From DQ towards DQG, one inequality at a time: barrelene (C₈H₈), (6e, 6o)

The model geometry is D3h, with these bond lengths in Å: C1–C2, C4–C5, C7–C8 1.32; C1–C6, C2–C3, C3–C4, C3–C8, C5–C6, C6–C7 1.52; C1–H1, C2–H2, C4–H4, C5–H5, C7–H7, C8–H8 1.07; C3–H3, C6–H6 1.09. Angles: C4–C3–C2 105°, H2–C2–C3 120°. Dihedrals: C4–C3–C2–C1 about 55°, C6–C1–C2–C3 0°, H3–C3–C2–C1 180°, H2–C2–C3–C4 about −125°, H1–C1–C2–C3 180°. H is the Coulomb Hamiltonian of 6 electrons in the 6 natural orbitals of a ¹A₁ CASSCF/6-31G solution, with 25 inner orbitals (10 a₁, 3 a₂, 4 b₁, 8 b₂) kept full. This finite model is defined by its integrals in double precision, and its lower bounds say nothing about the continuum.

Orbitals (C2v labels; main atomic weights):
1 (a₁): π(C4–C5, C7–C8); C4/C5/C7/C8 2p 98%
2 (b₁): π(C1–C2); C1/C2 2p 65%, C4/C5/C7/C8 2p 34%
3 (b₁): π(C–C); C1/C2/C4/C5/C7/C8 2p 100%
4 (a₂): π*(C1–C2); C1/C2 2p 64%, C4/C5/C7/C8 2p 35%
5 (b₂): π*(C4–C5, C7–C8); C4/C5/C7/C8 2p 96%
6 (a₂): π*(C–C); C1/C2/C4/C5/C7/C8 2p 100%

The determinant Φ with occupations |222000⟩ lies at −307.3892 hartree. E is H's lowest singlet eigenvalue, in millihartree (mEh) from there, and −E will be called the correlation energy. Starting from the DQ lower bound, how much does each short violated inequality of type G buy?

Energy bounds are rounded outwards (lower ones down, upper ones up). The gaps and percentages that follow come from the printed numbers.

⟨H⟩ is linear in the one- and two-electron density matrices (the moments), so its minimum under conditions that every state obeys is a lower bound, here certified in interval arithmetic. The minimizing moments are called the optimum. With annihilators a, occupations n = a†a and their total N, ⟨B†B⟩ ≥ 0 for any linear combination B of monomials aa (D), a†a† (Q) or a†a (G). The moments are spin-invariant, and obey the sum rules ⟨X(N − 6)⟩ = ⟨XS_z⟩ = 0 for X = 1 or a†a.

Full CI (52 ¹A₁ functions) gives a state Ψ with the leading weights |222000⟩ 0.866, |121011⟩ 0.021, |211101⟩ 0.021, |202200⟩ 0.0099, |022020⟩ 0.0099, |121110⟩ 0.0096 and occupations 1.917, 1.917, 1.887, 0.097, 0.097, 0.087. Ψ proves E ≤ −95.052 and is numerically exact, so a lower bound's gap to that is its own slack. DQ gives E ≥ −202.8, a gap of 113% of the correlation energy, and DQG gives E ≥ −95.726 (0.71%, in 0.08 s). Each step below finds a few monomials that expose a violation in the last optimum, imposes the condition on all their combinations (a small block of its matrix), and minimizes again. Progress is given as a share of the way from DQ to DQG. Moments are uncertified, and those of the DQ optimum include the occupations 1.689, 1.689, 1.689, 0.311, 0.311, 0.311.

Step 1. The optimum violates G on orbitals 1 [π(C4–C5, C7–C8)] and 3 [π(C–C)]. Take B₁ = a†₃↓a₁↓ and B₂ = a†₁↑a₃↑.
rounded mean of | Ψ | DQ
B₁†B₁ = n₁↓(1−n₃↓) = n₁↓ − n₁↓n₃↓ | 0.054 | 0.000
B₂†B₂ = (1−n₁↑)n₃↑ = n₃↑ − n₁↑n₃↑ | 0.039 | 0.000
B₁†B₂ = a†₁↓a₃↓a†₁↑a₃↑ = a†₁↑a†₁↓a₃↓a₃↑ | 0.016 | −0.087
In the last column B₁ has a mean square of about zero, which by Cauchy–Schwarz leaves no room for such a cross term. For B = B₁ + B₂, ⟨B†B⟩ = 0.000 + 0.000 − 2×0.087 = −0.174, against 0.125 in Ψ. Then E ≥ −201.3, up by 1.5, and 1.4% of the way.

Step 2. The optimum violates G on orbitals 1 [π(C4–C5, C7–C8)], 2 [π(C1–C2)], 3 [π(C–C)], 4 [π*(C1–C2)], 5 [π*(C4–C5, C7–C8)] and 6 [π*(C–C)]. Take B₁ = a†₄↓a₂↓, B₂ = a†₁↑a₅↑ and B₃ = a†₃↓a₆↓.
rounded mean of | Ψ | after step 1
B₁†B₁ = n₂↓(1−n₄↓) = n₂↓ − n₂↓n₄↓ | 0.935 | 0.847
B₂†B₂ = (1−n₁↑)n₅↑ = n₅↑ − n₁↑n₅↑ | 0.025 | 0.153
B₃†B₃ = (1−n₃↓)n₆↓ = n₆↓ − n₃↓n₆↓ | 0.021 | 0.153
B₁†B₂ = a†₂↓a₄↓a†₁↑a₅↑ = −a†₁↑a†₂↓a₅↑a₄↓ | −0.043 | −0.361
B₁†B₃ = a†₂↓a₄↓a†₃↓a₆↓ = a†₂↓a†₃↓a₆↓a₄↓ | −0.008 | −0.360
B₂†B₃ = a†₅↑a₁↑a†₃↓a₆↓ = −a†₃↓a†₅↑a₆↓a₁↑ | 0.003 | −0.065
For B = B₁ + B₂ + B₃, the last column gives ⟨B†B⟩ = 0.847 + 0.153 + 0.153 − 2×0.361 − 2×0.360 − 2×0.065 = −0.419, against 0.885 in Ψ. Then E ≥ −185.8, up by 15.5, and 16% of the way.

Step 3. The optimum violates G on orbitals 1 [π(C4–C5, C7–C8)], 2 [π(C1–C2)], 4 [π*(C1–C2)] and 5 [π*(C4–C5, C7–C8)]. Take B₁ = a†₅↓a₁↓, B₂ = a†₁↑a₅↑ and B₃ = a†₂↓a₄↓.
rounded mean of | Ψ | after step 2
B₁†B₁ = n₁↓(1−n₅↓) = n₁↓ − n₁↓n₅↓ | 0.935 | 0.864
B₂†B₂ = (1−n₁↑)n₅↑ = n₅↑ − n₁↑n₅↑ | 0.025 | 0.134
B₃†B₃ = (1−n₂↓)n₄↓ = n₄↓ − n₂↓n₄↓ | 0.025 | 0.092
B₁†B₂ = a†₁↓a₅↓a†₁↑a₅↑ = a†₁↑a†₁↓a₅↓a₅↑ | −0.103 | −0.396
B₁†B₃ = a†₁↓a₅↓a†₂↓a₄↓ = −a†₁↓a†₂↓a₅↓a₄↓ | −0.012 | −0.303
B₂†B₃ = a†₅↑a₁↑a†₂↓a₄↓ = −a†₂↓a†₅↑a₄↓a₁↑ | 0.004 | −0.031
For B = B₁ + B₂ + B₃, the last column gives ⟨B†B⟩ = 0.864 + 0.134 + 0.092 − 2×0.396 − 2×0.303 − 2×0.031 = −0.370, against 0.763 in Ψ. Then E ≥ −173.8, up by 12.0, and 27% of the way.

Step 4. The optimum violates G on orbitals 1 [π(C4–C5, C7–C8)], 2 [π(C1–C2)], 3 [π(C–C)], 4 [π*(C1–C2)], 5 [π*(C4–C5, C7–C8)] and 6 [π*(C–C)]. Take B₁ = a†₆↓a₃↓, B₂ = a†₁↑a₅↑ and B₃ = a†₂↑a₄↑.
rounded mean of | Ψ | after step 3
B₁†B₁ = n₃↓(1−n₆↓) = n₃↓ − n₃↓n₆↓ | 0.921 | 0.883
B₂†B₂ = (1−n₁↑)n₅↑ = n₅↑ − n₁↑n₅↑ | 0.025 | 0.113
B₃†B₃ = (1−n₂↑)n₄↑ = n₄↑ − n₂↑n₄↑ | 0.025 | 0.099
B₁†B₂ = a†₃↓a₆↓a†₁↑a₅↑ = a†₁↑a†₃↓a₆↓a₅↑ | −0.078 | −0.297
B₁†B₃ = a†₃↓a₆↓a†₂↑a₄↑ = a†₂↑a†₃↓a₆↓a₄↑ | −0.078 | −0.262
B₂†B₃ = a†₅↑a₁↑a†₂↑a₄↑ = −a†₂↑a†₅↑a₄↑a₁↑ | 0.011 | −0.040
For B = B₁ + 2B₂ + 2B₃, the last column gives ⟨B†B⟩ = 0.883 + 4×0.113 + 4×0.099 − 4×0.297 − 4×0.262 − 8×0.040 = −0.825, against 0.585 in Ψ. Then E ≥ −169.2, up by 4.6, and 31% of the way.

Step 5. The optimum violates G on orbitals 4 [π*(C1–C2)] and 6 [π*(C–C)]. Take B₁ = a†₆↓a₄↓ and B₂ = a†₄↑a₆↑.
rounded mean of | Ψ | after step 4
B₁†B₁ = n₄↓(1−n₆↓) = n₄↓ − n₄↓n₆↓ | 0.046 | 0.000
B₂†B₂ = (1−n₄↑)n₆↑ = n₆↑ − n₄↑n₆↑ | 0.041 | 0.000
B₁†B₂ = a†₄↓a₆↓a†₄↑a₆↑ = a†₄↑a†₄↓a₆↓a₆↑ | 0.015 | −0.060
In the last column B₁ has a mean square of about zero, which by Cauchy–Schwarz leaves no room for such a cross term. For B = B₁ + B₂, ⟨B†B⟩ = 0.000 + 0.000 − 2×0.060 = −0.120, against 0.117 in Ψ. Then E ≥ −168.1, up by 1.1, and 32% of the way.

Step 6. The optimum violates G on orbitals 1 [π(C4–C5, C7–C8)], 2 [π(C1–C2)], 3 [π(C–C)], 4 [π*(C1–C2)], 5 [π*(C4–C5, C7–C8)] and 6 [π*(C–C)]. Take B₁ = a†₅↓a₁↓, B₂ = a†₃↓a₆↓ and B₃ = a†₂↑a₄↑.
rounded mean of | Ψ | after step 5
B₁†B₁ = n₁↓(1−n₅↓) = n₁↓ − n₁↓n₅↓ | 0.935 | 0.892
B₂†B₂ = (1−n₃↓)n₆↓ = n₆↓ − n₃↓n₆↓ | 0.021 | 0.108
B₃†B₃ = (1−n₂↑)n₄↑ = n₄↑ − n₂↑n₄↑ | 0.025 | 0.108
B₁†B₂ = a†₁↓a₅↓a†₃↓a₆↓ = a†₁↓a†₃↓a₆↓a₅↓ | −0.008 | −0.309
B₁†B₃ = a†₁↓a₅↓a†₂↑a₄↑ = −a†₁↓a†₂↑a₅↓a₄↑ | −0.043 | −0.239
B₂†B₃ = a†₆↓a₃↓a†₂↑a₄↑ = −a†₂↑a†₆↓a₄↑a₃↓ | 0.003 | −0.034
For B = B₁ + 2B₂ + 2B₃, the last column gives ⟨B†B⟩ = 0.892 + 4×0.108 + 4×0.108 − 4×0.309 − 4×0.239 − 8×0.034 = −0.708, against 0.939 in Ψ. Then E ≥ −163.8, up by 4.3, and 36% of the way.

Step 7. The optimum violates G on orbitals 2 [π(C1–C2)], 3 [π(C–C)], 4 [π*(C1–C2)] and 6 [π*(C–C)]. Take B₁ = a†₄↑a₂↑, B₂ = a†₆↓a₃↓ and B₃ = a†₃↑a₆↑.
rounded mean of | Ψ | after step 6
B₁†B₁ = n₂↑(1−n₄↑) = n₂↑ − n₂↑n₄↑ | 0.935 | 0.898
B₂†B₂ = n₃↓(1−n₆↓) = n₃↓ − n₃↓n₆↓ | 0.921 | 0.897
B₃†B₃ = (1−n₃↑)n₆↑ = n₆↑ − n₃↑n₆↑ | 0.021 | 0.102
B₁†B₂ = a†₂↑a₄↑a†₆↓a₃↓ = −a†₂↑a†₆↓a₄↑a₃↓ | 0.003 | 0.002
B₁†B₃ = a†₂↑a₄↑a†₃↑a₆↑ = a†₂↑a†₃↑a₆↑a₄↑ | −0.008 | −0.256
B₂†B₃ = a†₃↓a₆↓a†₃↑a₆↑ = a†₃↑a†₃↓a₆↓a₆↑ | −0.082 | −0.325
For B = B₁ + B₂ + 3B₃, the last column gives ⟨B†B⟩ = 0.898 + 0.897 + 9×0.102 + 2×0.002 − 6×0.256 − 6×0.325 = −0.769, against 1.511 in Ψ. Then E ≥ −162.0, up by 1.8, and 38% of the way.

Step 8. The optimum violates G on orbitals 2 [π(C1–C2)] and 3 [π(C–C)]. Take B₁ = a†₂↑a₃↑ and B₂ = a†₃↓a₂↓.
rounded mean of | Ψ | after step 7
B₁†B₁ = (1−n₂↑)n₃↑ = n₃↑ − n₂↑n₃↑ | 0.039 | −0.025
B₂†B₂ = n₂↓(1−n₃↓) = n₂↓ − n₂↓n₃↓ | 0.054 | −0.025
B₁†B₂ = a†₃↑a₂↑a†₃↓a₂↓ = a†₃↑a†₃↓a₂↓a₂↑ | 0.016 | −0.064
The last column's −0.025 for B₁ is already impossible, and the cross term makes it worse. For B = B₁ + B₂, ⟨B†B⟩ = −0.025 − 0.025 − 2×0.064 = −0.178, against 0.125 in Ψ. Then E ≥ −161.2, up by 0.8, and 39% of the way.

Step 9. The optimum violates G on orbitals 1 [π(C4–C5, C7–C8)], 2 [π(C1–C2)], 4 [π*(C1–C2)] and 5 [π*(C4–C5, C7–C8)]. Take B₁ = a†₅↑a₁↑, B₂ = a†₄↓a₂↓ and B₃ = a†₂↑a₄↑.
rounded mean of | Ψ | after step 8
B₁†B₁ = n₁↑(1−n₅↑) = n₁↑ − n₁↑n₅↑ | 0.935 | 0.903
B₂†B₂ = n₂↓(1−n₄↓) = n₂↓ − n₂↓n₄↓ | 0.935 | 0.903
B₃†B₃ = (1−n₂↑)n₄↑ = n₄↑ − n₂↑n₄↑ | 0.025 | 0.097
B₁†B₂ = a†₁↑a₅↑a†₄↓a₂↓ = −a†₁↑a†₄↓a₅↑a₂↓ | 0.004 | 0.029
B₁†B₃ = a†₁↑a₅↑a†₂↑a₄↑ = −a†₁↑a†₂↑a₅↑a₄↑ | −0.012 | −0.262
B₂†B₃ = a†₂↓a₄↓a†₂↑a₄↑ = a†₂↑a†₂↓a₄↓a₄↑ | −0.103 | −0.321
For B = B₁ + B₂ + 3B₃, the last column gives ⟨B†B⟩ = 0.903 + 0.903 + 9×0.097 + 2×0.029 − 6×0.262 − 6×0.321 = −0.761, against 1.413 in Ψ. Then E ≥ −156.7, up by 4.5, and 43% of the way.

Step 10. The optimum violates G on orbitals 5 [π*(C4–C5, C7–C8)] and 6 [π*(C–C)]. Take B₁ = a†₅↑a₆↑ and B₂ = a†₆↓a₅↓.
rounded mean of | Ψ | after step 9
B₁†B₁ = (1−n₅↑)n₆↑ = n₆↑ − n₅↑n₆↑ | 0.041 | −0.002
B₂†B₂ = n₅↓(1−n₆↓) = n₅↓ − n₅↓n₆↓ | 0.046 | −0.002
B₁†B₂ = a†₆↑a₅↑a†₆↓a₅↓ = a†₆↑a†₆↓a₅↓a₅↑ | 0.015 | −0.031
The last column's −0.002 for B₁ is already impossible, and the cross term makes it worse. For B = B₁ + B₂, ⟨B†B⟩ = −0.002 − 0.002 − 2×0.031 = −0.066, against 0.117 in Ψ. Then E ≥ −156.5, up by 0.2, and 43% of the way.

Some later steps, taken in the same way:
step | type | the block's lowest eigenvalue | E ≥ | of the way | gap over −E
15 | G | −0.0076 | −154.8 | 45% | 63%
20 | G | −0.013 | −154.4 | 45% | 62%
30 | G | −0.0083 | −153.2 | 46% | 61%
40 | G | −0.0030 | −152.7 | 47% | 61%

At step 10, withdrawing the block of step 1, 2, 3, 4, 5, 6, 7, 8, 9 or 10 would cost under 0.1, 8.4, 6.3, 10.5, 0.3, 9.3, 2.0, under 0.1, 4.5 or 0.2 mEh. After step 40, the whole matrix still has an eigenvalue of −0.61 in G.